Anticommutation bounds for the Kitaev–Ising model on a 14-site fragment of the honeycomb lattice

With Pauli matrices X, Y, Z on 14 sites, H is the sum of
−ZᵢZⱼ − 3XᵢXⱼ on i–j = 3–5, 6–8, 9–10, 12–14
−ZᵢZⱼ − 3YᵢYⱼ on i–j = 1–2, 4–6, 5–7, 8–10, 9–12
−4ZᵢZⱼ on i–j = 1–3, 2–4, 5–6, 7–9, 10–13, 11–12
Bound its lowest eigenvalue E₀.

Bounds, including those on the stars' eigenvalues, are rounded outwards (lower ones down, upper ones up). Percentages come from the printed bounds.

The 24 terms alone give E₀ ≥ −9×1 − 9×3 − 6×4 = −60. If strings P anticommute in pairs, (Σ cP)² = Σ c². Split H into such groups, and add up their minima:
  −3X₃X₅ − 4Z₁Z₃ ≥ −5
  −3X₆X₈ − 3Y₄Y₆ − 4Z₅Z₆ ≥ −√34
  −3X₉X₁₀ − 3Y₈Y₁₀ − 4Z₁₀Z₁₃ ≥ −√34
  −3X₁₂X₁₄ − 3Y₉Y₁₂ − 4Z₁₁Z₁₂ ≥ −√34
  −3Y₁Y₂ − 4Z₂Z₄ ≥ −5
  −3Y₅Y₇ − 4Z₇Z₉ ≥ −5
  the 9 terms left, one by one, ≥ −9
So E₀ ≥ −9×1 − 3×5 − 3×√34 ≥ −41.493.

Or split H into stars, each with half of each of one site's bonds. Their lowest eigenvalues are at least −3.001 for {1,2,3,4,7}, −3.779 for {5,6,9,10,12}, −2.68 for {8} and −2 for {11,13,14}, so E₀ ≥ −42.58.

From above, take a stabilizer state with Z₃Z₅ = Z₆Z₈ = Z₉Z₁₀ = Z₁₂Z₁₄ = Z₁Z₂ = Z₄Z₆ = Z₅Z₇ = Z₈Z₁₀ = Z₉Z₁₂ = Z₁Z₃ = Z₂Z₄ = Z₁₀Z₁₃ = Z₁₁Z₁₂ = +1. Then Z₅Z₆ = Z₃Z₅·Z₁Z₂·Z₄Z₆·Z₁Z₃·Z₂Z₄ = +1 and Z₇Z₉ = Z₃Z₅·Z₆Z₈·Z₉Z₁₀·Z₁Z₂·Z₄Z₆·Z₅Z₇·Z₈Z₁₀·Z₁Z₃·Z₂Z₄ = +1. The other 9 terms average 0, as each anticommutes with one of these (X₃X₅ with Z₅Z₇, X₆X₈ with Z₄Z₆, X₉X₁₀ with Z₈Z₁₀, X₁₂X₁₄ with Z₉Z₁₂, Y₁Y₂ with Z₁Z₃, Y₄Y₆ with Z₆Z₈, Y₅Y₇ with Z₃Z₅, Y₈Y₁₀ with Z₆Z₈, …). So E₀ ≤ −6×4 − 9×1 = −33.

A Lanczos vector on 16,384 states certifies E₀ ≤ −38.16888. Relative to that upper bound, the groups are 8.7% off, the stars 12% and the stabilizer state 14%. A moment bound minimizes ⟨H⟩ requiring only ⟨O†O⟩ ≥ 0, for O in the span of 1 and:
  the 42 single Paulis (141 moments after symmetry): no gain over −60
  the 24 terms, knowing only which anticommute (Lovász): E₀ ≥ −40.161, 5.2% off
  the terms, with their true products (267 moments): E₀ ≥ −40.161, 5.2% off
  + all strings on a site or bond (871 moments, 0.3 s): E₀ ≥ −38.760, 1.5% off
  + products of touching terms (1829 moments, 2 s): E₀ ≥ −38.234, 0.17% off

Uncertified means of each type of term:
term | Lovász | last relaxation | a ground state
ZZ on 3–5, 6–8, 9–10, … | 0.883 | 0.894 | 0.901
XX | 0.481 | 0.401 | 0.393
ZZ on 1–2, 4–6, 5–7, … | 0.887 | 0.885 | 0.894
YY | 0.472 | 0.362 | 0.352
ZZ on 1–3, 2–4, 5–6, … | 0.806 | 0.833 | 0.837